How a potential on P polarizes the rest of HPSe

HPSe lies in the yz plane, with z pointing from P to Se and H on the +y side. It has P–H = 1.45 Å, P–Se = 2.09 Å and ∠HPSe = 101°. Ĥ is the Coulomb Hamiltonian of 12 electrons (38 more are frozen) in 9 orbitals: 15a′² 16a′² 17a′² 18a′² 6a″² 19a′² of Hartree–Fock (RHF) in cc-pVDZ, and the 3 virtual combinations closest to the STO-3G space. Its rounded integrals define a finite-basis problem, not the continuum one. Energies are in Eh, with totals counted from E(RHF) = −2741.115 Eh. The Fock levels are 15a′ −0.955 (59% on Se), 16a′ −0.741 (44% on P), 17a′ −0.515 (44% on P), 18a′ −0.428 (53% on P), 6a″ −0.380 (62% on Se), 19a′ −0.332 (80% on Se), 7a″ 0.049 (62% on P), 20a′ 0.295 (56% on P) and 21a′ 0.392 (54% on P). Percentages are uncertified weights of orbitals on atoms and, below, of vectors in excitations i → a of the RHF determinant (only the largest are listed).

ψ is the lowest of 1316 ¹A′ states (in Cs), with energy E₀. Let O_b be the number of valence electrons on atom b, in Löwdin-orthogonalized projections of the valence STO-3G functions. Adding −εO_a to Ĥ, where a is P, changes ⟨O_b⟩ by εR_b to first order. Bound R_b, first when b is H. Bounds are rounded outwards. Widths are taken from the printed bounds; other table entries, intermediate steps and diagnostics use unrounded values.

As an exception, the self-response's ratio to the uncoupled one comes from the printed numbers. Its range is rounded outwards.

R_b = 2⟨f|K⁻¹|g⟩, where K = Ĥ − E₀, and f and g are the parts of O_aψ and O_bψ orthogonal to ψ. An untimed diagonalization, then verified, supplies ψ and the gap in K ⪰ Δ for each symmetry in which f has a part:
symmetry | states | lowest state | Δ | f consists of | ‖f‖ | ‖g‖ | ⟨f, g⟩
¹A′ | 1315 | 78% 6a″ → 7a″ | 0.242 | 22% 6a″ → 7a″ and 16% 17a′ → 21a′ | 0.9597 | 0.6262 | −0.3556

For any x and y, with residuals r = f − Kx and s = g − Ky, J = ⟨f, y⟩ + ⟨x, s⟩ is off by ⟨r|K⁻¹|s⟩. As ‖2K⁻¹ − 1/Δ‖ ≤ 1/Δ, R_b lies in 2J + (⟨r, s⟩ ± ‖r‖‖s‖)/Δ (Barnsley–Robinson). With x = y = 0 this is (−0.3556 ± 0.9597×0.6262)/0.242 ≈ [−3.96, 1.02]. Taking x = f/ω, with f's mean excitation energy ω = 0.714, and y likewise, gives −0.8736 + (−0.01162 ± 0.2952×0.1258)/0.242 ≈ [−1.08, −0.76]. Later rows make J stationary in larger spaces: the span of O_cψ over all atoms c, or excitations of the determinant. Widths are relative to the uncertified R_b = −0.882.
x and y | dimension | ms | 2J | centre shift | ± | R_b | relative width | R_a
x = y = 0 | 0 | 6 | 0 | −1.469 | 2.483 | [−3.96, 1.02] | 565% | [0.00, 7.62]
x ∝ f, y ∝ g | 1 | 10 | −0.874 | −0.048 | 0.153 | [−1.08, −0.76] | 36% | [2.57, 3.30]
span of all O_cψ | 2 | 11 | −0.865 | −0.032 | 0.146 | [−1.05, −0.75] | 34% | [2.60, 3.33]
singles | 11 | 19 | −0.744 | −0.481 | 1.017 | [−2.25, −0.20] | 232% | [2.20, 6.38]
up to doubles | 105 | 19 | −0.748 | −0.473 | 0.916 | [−2.14, −0.30] | 209% | [2.30, 6.09]
up to triples | 395 | 25 | −0.874 | −0.041 | 0.096 | [−1.02, −0.82] | 23% | [2.91, 3.43]
up to quadruples | 890 | 68 | −0.877 | −0.0249 | 0.0369 | [−0.939, −0.865] | 8.4% | [2.95, 3.16]
up to quintuples | 1215 | 120 | −0.8817 | −0.00101 | 0.00147 | [−0.8842, −0.8812] | 0.34% | [2.977, 2.989]

The 2 vectors made from the correlated ψ give an interval 6.1 times narrower than the 105 excitations of the determinant.

For all atoms, beside the uncertified sum over uncoupled RHF orbitals:
b | bonds from P | ⟨f, g⟩ | uncoupled | x ∝ f, y ∝ g | span of all O_cψ | up to quintuples | first of all the trial spaces to fix the sign
P | 0 | 0.9211 | 4.322 | [2.57, 3.30] | [2.60, 3.33] | [2.977, 2.989] | x ∝ f, y ∝ g
Se | 1 | −0.5655 | −3.351 | [−2.42, −1.68] | [−2.43, −1.70] | [−2.1047, −2.0954] | x ∝ f, y ∝ g
H | 1 | −0.3556 | −0.971 | [−1.08, −0.76] | [−1.05, −0.75] | [−0.8842, −0.8812] | x ∝ f, y ∝ g

The signs provably alternate with the number of bonds. By the best bounds on R_a, the self-response is 0.68 to 0.70 times the uncoupled one.